Order of two Bloch levels at Γ in a tetragonal lattice with space group P4bm

A particle in the infinite continuum has H = −∇² + V, with

V = 0.2 C₁ − 0.2 C₂ − 0.1 C₃
C₁ = cos z
C₂ = cos x cos y sin z
C₃ = sin 2x sin y − sin x sin 2y

The coordinates are the phases bᵢ·r of the cell's reciprocal basis, so ∇² = ∂x² + ∂y² + 0.75∂z², with energies in units of ħ²b₁²/2m. Reciprocal vectors G = (h, j, l) have integer entries, and |G|² = h² + j² + 0.75l².

At Bloch vector k = (0, 0, 0), sector A is even under (x, y, z) → (−y + π, −x + π, z), and odd under (x + π, −y + π, z). Sector B is even under (y + π, x + π, z), and odd under (−y + π, −x + π, z). Bound their lowest levels, E_A and E_B, and Δ = E_B − E_A.

Bounds are rounded outwards (lower ones down, upper ones up), and each term in a sum's upper bound is rounded up. Percentages, and bounds on Δ for this V, come from the printed numbers.

Term by term V ≥ −(0.2×1 + 0.2×1 + 0.1×2) = −0.6, and subdividing the cell proves V ≥ v = −0.368.

Sector A has symmetrized waves of kinetic energy 1, 1.75, 1.75, …, of which seven are needed.

function | kinetic energy t | mean square
f₁ = cos x − cos y | 1 | 1
f₂ = cos x cos z − cos y cos z | 1.75 | 1/2
f₃ = cos x sin z − cos y sin z | 1.75 | 1/2
f₄ = sin x sin y | 2 | 1/4
f₅ = cos 2x cos y sin z − cos x cos 2y sin z | 5.75 | 1/4
f₆ = sin 2x sin 2y | 8 | 1/4
f₇ = sin 3x sin y + sin x sin 3y | 10 | 1/2

C₁f₁ = f₂
C₂f₁ = −(1/2) f₃ + (1/2) f₅
C₃f₁ = f₄ − f₆ + (1/2) f₇
Vf₁ = 0.2 f₂ + 0.1 f₃ − 0.1 f₄ − 0.1 f₅ + 0.1 f₆ − 0.05 f₇

So f₁ has energy θ = 1, and squared couplings (after normalization) w₂ = 0.2²/2 = 0.02, w₃ = 0.1²/2 = 0.005, w₄ = 0.1²/4 = 0.0025, w₅ = 0.1²/4 = 0.0025, w₆ = 0.1²/4 = 0.0025 and w₇ = 0.05²/2 = 0.00125. W = V − v is nonnegative with mean 0.368 in f₁, so Cauchy–Schwarz gives W ≥ |Wf₁⟩⟨Wf₁|/⟨f₁, Wf₁⟩ (Aronszajn). This rank-one term lifts the lowest level of −∇² + v from 0.632 to at least E, for any E between that and the next level, 1.382, at which Σ w/(t + v − E) ≤ 0.368²/(E − 0.632) − 0.368. At E = 0.946 the left side is 0.025/0.436 + 0.0025/0.686 + 0.0025/4.436 + 0.0025/6.686 + 0.00125/8.686 ≤ 0.0574 + 0.0037 + 0.0006 + 0.0004 + 0.0002 = 0.0623 and the right is at least 0.0632, so E_A ≥ 0.946. V averages 0 in f₂, so f₁ + u f₂ has energy (1 + 0.2 u + 0.875 u²)/(1 + 0.5 u²), and u = −0.26 gives E_A ≤ 0.975.

Sector B starts at t = 1, 1.75, 1.75, …, of which nine are needed.

function | t | mean square
g₁ = sin x − sin y | 1 | 1
g₂ = sin x cos z − sin y cos z | 1.75 | 1/2
g₃ = sin(x + y) | 2 | 1/2
g₄ = sin 2x + sin 2y | 4 | 1
g₅ = sin(2x + y) sin z − sin(x + 2y) sin z | 5.75 | 1/2
g₆ = sin(2x − y) sin z + sin(x − 2y) sin z | 5.75 | 1/2
g₇ = sin(2x + 2y) | 8 | 1/2
g₈ = sin(3x + y) + sin(x + 3y) | 10 | 1
g₉ = sin(3x − y) − sin(x − 3y) | 10 | 1

C₁g₁ = g₂
C₂g₁ = (1/4) g₅ + (1/4) g₆
C₃g₁ = (1/2) g₃ − (1/2) g₄ + (1/2) g₇ − (1/4) g₈ + (1/4) g₉
Vg₁ = 0.2 g₂ − 0.05 g₃ + 0.05 g₄ − 0.05 g₅ − 0.05 g₆ − 0.05 g₇ + 0.025 g₈ − 0.025 g₉

Here θ = 1, and w₂ = 0.2²/2 = 0.02, w₃ = 0.05²/2 = 0.00125, w₄ = 0.05² = 0.0025, w₅ = 0.05²/2 = 0.00125, w₆ = 0.05²/2 = 0.00125, w₇ = 0.05²/2 = 0.00125, w₈ = 0.025² = 0.000625 and w₉ = 0.025² = 0.000625. Now W has mean 0.368, and E = 0.955 lies between 0.632 and 1.382. The sum is 0.02/0.427 + 0.00125/0.677 + 0.0025/2.677 + 0.0025/4.427 + 0.00125/6.677 + 0.00125/8.677 ≤ 0.0469 + 0.0019 + 0.0010 + 0.0006 + 0.0002 + 0.0002 = 0.0508, against 0.368²/0.323 − 0.368 ≥ 0.0512, so E_B ≥ 0.955. V averages 0 in g₂, so g₁ + u g₂ has energy (1 + 0.2 u + 0.875 u²)/(1 + 0.5 u²), and u = −0.26 gives E_B ≤ 0.975.

So far −0.02 ≤ Δ ≤ 0.029, which leaves the order open. Now let P project on a sector's n functions of least kinetic energy, listed above or not. Ritz's upper bound ignores the rest. Schur's lower bound keeps the couplings to them, but lowers V to −0.368 among them. Aronszajn's lowers W = V + 0.368 ≥ 0 to WP(PWP)⁻¹PW, and also bounds the second level, which Temple's inequality needs.

sector | n | Ritz (upper) | Schur | Aronszajn | Temple | (upper − best lower)/splitting | time
A | 1 | 1.000 | 0.938 | 0.946 | 0.911 | 793% | 4 ms
A | 3 | 0.9681 | 0.9631 | 0.9632 | 0.9543 | 72% | 4 ms
A | 8 | 0.9654 | 0.9643 | 0.9643 | 0.9573 | 16% | 5 ms
A | 18 | 0.96455 | 0.96438 | 0.96438 | 0.96275 | 2.5% | 6 ms
A | 41 | 0.96439074 | 0.96439069 | 0.96439069 | 0.96438961 | 0.00073% | 9 ms
B | 1 | 1.000 | 0.950 | 0.955 | 0.924 | 661% | 4 ms
B | 3 | 0.9743 | 0.9704 | 0.9704 | 0.9606 | 57% | 4 ms
B | 9 | 0.97207 | 0.97114 | 0.97115 | 0.96547 | 14% | 5 ms
B | 21 | 0.97153 | 0.97118 | 0.97119 | 0.96820 | 5.0% | 6 ms
B | 49 | 0.97120391 | 0.97120359 | 0.97120359 | 0.97119868 | 0.0047% | 11 ms
B | 111 | 0.97120362 | 0.97120359 | 0.97120359 | 0.97120328 | 0.00044% | 38 ms

Hence 0.00681285 ≤ Δ ≤ 0.00681293, and A is lower. Among all the levels at this k (uncertified), E_A is band 4 and E_B is shared by bands 6 and 7.

First-order perturbation theory gives Δ = 0, missing the splitting. Second order gives 1 − 0.025/0.75 − 0.0025/1 − 0.0025/4.75 − 0.0025/7 − 0.00125/9 ≈ 0.96314 for A, which is provably too low, by about 18% of |Δ|. For B it gives 1 − 0.02/0.75 − 0.00125/1 − 0.0025/3 − 0.0025/4.75 − 0.00125/7 − 0.00125/9 ≈ 0.97041, which is provably too low, by about 12% of |Δ|.

By Hellmann–Feynman, ⟨C⟩ is a level's slope in that term's amplitude. Every term has mean 0 in f₁ and g₁. The means in the converged states are uncertified, and the last column is proved.

term | mean in state A | in state B | Δ without the term
C₁ | −0.25 | −0.25 | [0.00718, 0.00719]
C₂ | 0.07 | 0.01 | [0.000592, 0.000593]
C₃ | 0.06 | 0.05 | [0.00624, 0.00625]